Quantum Max Cut on a graph with 7 vertices and 10 edges

On 7 qubits, hᵢⱼ = (1 − SWAPᵢⱼ)/2 projects on a singlet. Bound the top eigenvalue λ of Σ hᵢⱼ over the 10 edges 1–2, 1–5, 2–3, 3–4, 3–5, 3–7, 4–5, 5–6, 5–7, 6–7.

Bounds are rounded outwards (lower ones down, upper ones up). Percentages come from the printed bounds, and the share of λ that the matching achieves is rounded down.

Any state's score bounds λ from below. A maximum cut, {1,3,4,6} | {2,5,7}, misses 3–4, 5–7, and scores 8/2 as a product state. Singlets on the matching 1–5, 3–4, 6–7 leave 1/4 on the other edges, and score 3 + 7/4 = 4.75.

From above, a star of d edges has Σh ≤ (d+1)/2, so the positive parts of 2⟨h⟩ − 1 form a fractional matching. Its dual, yᵢ + yⱼ ≥ 1 with y = 1/2 on every vertex, gives λ ≤ (10 + 3.5)/2 = 6.75.

Squares of Hermitian operators are nonnegative, and expand by h² = h and {hᵢⱼ, hᵢₖ} = (hᵢⱼ + hᵢₖ − hⱼₖ)/2.
  (3 − 2(h₁₂ + h₁₅))² = 9 − 6(h₁₂ + h₁₅) − 2h₂₅, weight 32
  (3 − 2(h₁₂ + h₂₃))² = 9 − 6(h₁₂ + h₂₃) − 2h₁₃, weight 16
  (10 − 5h₂₃ − 3h₃₄ − 2h₃₅ − 6h₃₇)² = 100 − 47.5h₂₃ − 31.5h₃₄ − 22h₃₅ − 54h₃₇ − 7.5h₂₄ − 5h₂₅ − 15h₂₇ − 3h₄₅ − 9h₄₇ − 6h₅₇, weight 4
  (8 − 4h₁₅ − h₃₅ − 5h₄₅ − 2h₅₆)² = 64 − 32h₁₅ − 9.5h₃₅ − 37.5h₄₅ − 18h₅₆ − 2h₁₃ − 10h₁₄ − 4h₁₆ − 2.5h₃₄ − h₃₆ − 5h₄₆, weight 3
  (5 − 3(h₃₇ + h₆₇) − 2h₅₇)² = 25 − 13.5(h₃₇ + h₆₇) − 10h₅₇ − 3(h₃₅ + h₅₆) − 4.5h₃₆, weight 5
  (3 − 2(h₃₄ + h₃₅ + h₄₅))² = 9 − 6(h₃₄ + h₃₅ + h₄₅), weight 26
  (3 − 2(h₅₆ + h₅₇ + h₆₇))² = 9 − 6(h₅₆ + h₅₇ + h₆₇), weight 36
The weighted sum is ≥ 0, with constant 32×9 + 16×9 + 4×100 + 3×64 + 5×25 + 26×9 + 36×9 = 1707. Dropping non-edges, each coefficient of −h should reach 288:
  1–2: 32×6 + 16×6 = 288
  1–5: 32×6 + 3×32 = 288
  2–3: 16×6 + 4×47.5 = 286, short by 2
  3–4: 4×31.5 + 3×2.5 + 26×6 = 289.5
  3–5: 4×22 + 3×9.5 + 5×3 + 26×6 = 287.5, short by 0.5
  3–7: 4×54 + 5×13.5 = 283.5, short by 4.5
  4–5: 4×3 + 3×37.5 + 26×6 = 280.5, short by 7.5
  5–6: 3×18 + 5×3 + 36×6 = 285, short by 3
  5–7: 4×6 + 5×10 + 36×6 = 290
  6–7: 5×13.5 + 36×6 = 283.5, short by 4.5
Since h ≤ 1, λ ≤ (1707 + 22)/288 < 6.0035.

Diagonalization certifies 5.53770 ≤ λ ≤ 5.53771. Measured from the lower end, the stars are 22% off and these squares 8.4%. At level k of a hierarchy, a semidefinite program finds the best sum of squares of degree-k polynomials in Paulis or swaps:
  Pauli level 1 (21 moments): λ ≤ 7.4630, 35% off
  swap level 1 (126 moments): λ ≤ 5.6227, 1.5% off
  Pauli level 2 (126 moments): λ ≤ 5.5687, 0.56% off
  swap level 2 (231 moments, 1 s): λ ≤ 5.53771, <0.001% off

Uncertified ⟨h⟩ at swap level 1 (in brackets, the top eigenstate): 0.76 (0.75) on 1–2, 0.66 (0.66) on 1–5, 0.65 (0.66) on 2–3, 0.45 (0.34) on 3–4, 0.45 (0.53) on 3–5, 0.66 (0.66) on 3–7, 0.51 (0.47) on 4–5, 0.56 (0.58) on 5–6, 0.18 (0.13) on 5–7, 0.74 (0.75) on 6–7. The relaxation puts 7.589 on the 21 pairs within {1…7}, where a total spin ≥ 1/2 allows (7 − 1)(7 + 3)/8 = 7.5. That constraint alone gives 5.6135, closing 11% of the gap.

Total spin 7/2 scores 0. For each lower total spin S, the top eigenvalue, and its bound from swap level 1 with ⟨hS²⟩ = S(S+1)⟨h⟩ imposed:
  S = 5/2, irrep [6,1], dimension 7 − 1 = 6: 3.084; bound 3.085
  S = 3/2, irrep [5,2], dimension 21 − 7 = 14: 4.816; bound 4.842
  S = 1/2, irrep [4,3], dimension 35 − 21 = 14: 5.538; bound 5.580
Only S = 1/2 has a bound reaching λ.

By the printed squares alone, the matching achieves 4.75/6.0035 ≥ 79.1% of λ.